Rydberg blockade on a 20-site patch of the maple-leaf lattice, at detuning Δ = 1.5

20 atoms sit on a triangular grid of spacing 1 (dots are empty):
   .   .   1   2   3
 4   5   6   7   .
   8   9  10   .   .
 .   .  11  12  13
  14  15  16  17   .
 .  18  19   .   .
   .  20   .   .   .
A radius of 1.3 blockades 36 pairs. No such pair may be doubly excited. In units of half the Rabi frequency, H = −Σ σˣᵢ − Δk on the allowed configurations, where k counts excited atoms and Δ = 1.5. Bound the lowest energy E₀.

Bounds, including those on Hψ/ψ, ⟨k⟩ and the cliques' levels, are rounded outwards (lower ones down, upper ones up). Widths come from the printed bounds.

Keeping the blockade only inside the cliques {1,2,7}, {3}, {4,5,8}, {6,9,10}, {11,15,16}, {12,13,17}, {14}, {18,19,20} enlarges the space, which can only lower the energy. Each clique is then a superatom whose drive grows as √size, with lowest level −(1.5 + √(2.25 + 4×3))/2 > −2.638 and −(1.5 + √(2.25 + 4×1))/2 = −2, so E₀ ≥ −6×2.638 − 2×2 = −19.828.

Off-diagonal elements are ≤ 0, so E₀ ≥ min Hψ/ψ for any ψ > 0 (Barta). The N(k) configurations with k excitations leave at most F(k) atoms free to be excited. Take ψ = 1ᵏ. Then Hψ/ψ (last column) is lowest for an excited set that leaves the most free:
k | N | such a set | its free atoms | F | −k − 1.5k − F ≥
0 | 1 | {} | {1…20} | 20 | −20
1 | 20 | {3} | {1,4…20} | 18 | −20.5
2 | 154 | {1,3} | {4,5,8…20} | 15 | −20
3 | 585 | {3,14,20} | {1,4…13,16,17} | 13 | −20.5
4 | 1167 | {1,3,14,20} | {4,5,8…13,16,17} | 10 | −20
5 | 1205 | {3,13,14,16,20} | {1,4…10} | 8 | −20.5
6 | 604 | {1,3,13,14,16,20} | {4,5,8,9,10} | 5 | −20
7 | 122 | {1,3,10,13,14,16,20} | {4,5,8} | 3 | −20.5
8 | 5 | {1,3,4,9,13,14,16,20} | {} | 0 | −20
So this ψ gives E₀ ≥ −20.50. From above, ψ = 1.2ᵏ weights the rows by N×1.44ᵏ ≈ 1, 28.8, 319, 1747, 5018, 7461, 5385, 1566, 92.4. The unrounded weights give ⟨k⟩ ≥ 4.963, so E₀ ≤ −(1.5 + 2/1.2)⟨k⟩ ≤ −15.71.

Now let ψ be any function of k. Barta gives E₀ ≥ −20.25 if every ratio r(k) = ψ(k+1)/ψ(k) has F(k)r(k) ≤ 20.25 − 1.5k − k/r(k−1). Rounding each down:
  r(0) = 20.25/20 → 1.012
  r(1) = (20.25 − 1.5 − 1/1.012)/18 → 0.986
  r(2) = (20.25 − 3 − 2/0.986)/15 → 1.014
  r(3) = (20.25 − 4.5 − 3/1.014)/13 → 0.983
  r(4) = (20.25 − 6 − 4/0.983)/10 → 1.018
  r(5) = (20.25 − 7.5 − 5/1.018)/8 → 0.979
  r(6) = (20.25 − 9 − 6/0.979)/5 → 1.024
  r(7) = (20.25 − 10.5 − 7/1.024)/3 → 0.971
and finally 20.25 − 12 − 8/0.971 ≈ 0.011 ≥ 0. This is a tridiagonal eigenproblem with squared off-diagonals (k+1)F(k) = 20, 36, 45, 52, 50, 48, 35, 24. Rayleigh's upper bound replaces F(k) by its mean (k+1)N(k+1)/N(k), giving 20, 2²×154/20 ≈ 30.8, 3²×585/154 ≈ 34.2, 4²×1167/585 ≈ 31.9, 5²×1205/1167 ≈ 25.8, 6²×604/1205 ≈ 18.0, 7²×122/604 ≈ 9.90, 8²×5/122 ≈ 2.62.

Barta's and Rayleigh's bounds, each optimized separately, with parameters counted after symmetry and widths relative to the 4.9962 that driving provably gains below −12:
  ψ(k), from the two tridiagonal eigenvalues (8 parameters): [−20.2464, −15.8032], 89%
  a factor per excited atom (20 parameters): [−18.7851, −16.9268], 37%
  × a function of k (27 parameters): [−18.2976, −16.9331], 27%
  × a factor per free atom (42 parameters, 0.9 s): [−17.3303, −16.9868], 6.9%
  × pair factors at distance 2 in the blockade graph (77 parameters, 4 s): [−17.1892, −16.9896], 4.0%
  eigenvector (all 3863 configurations): [−16.9963, −16.9962]

Elsewhere ψ(k) gives [−4.45, −4.07] at Δ = −4, [−12.81, −10.08] at Δ = 0, [−23.25, −18.50] at Δ = 2 and [−161.19, −160.13] at Δ = 20. For large Δ the ends approach −8Δ − 24/Δ and −8Δ − 2.62/Δ.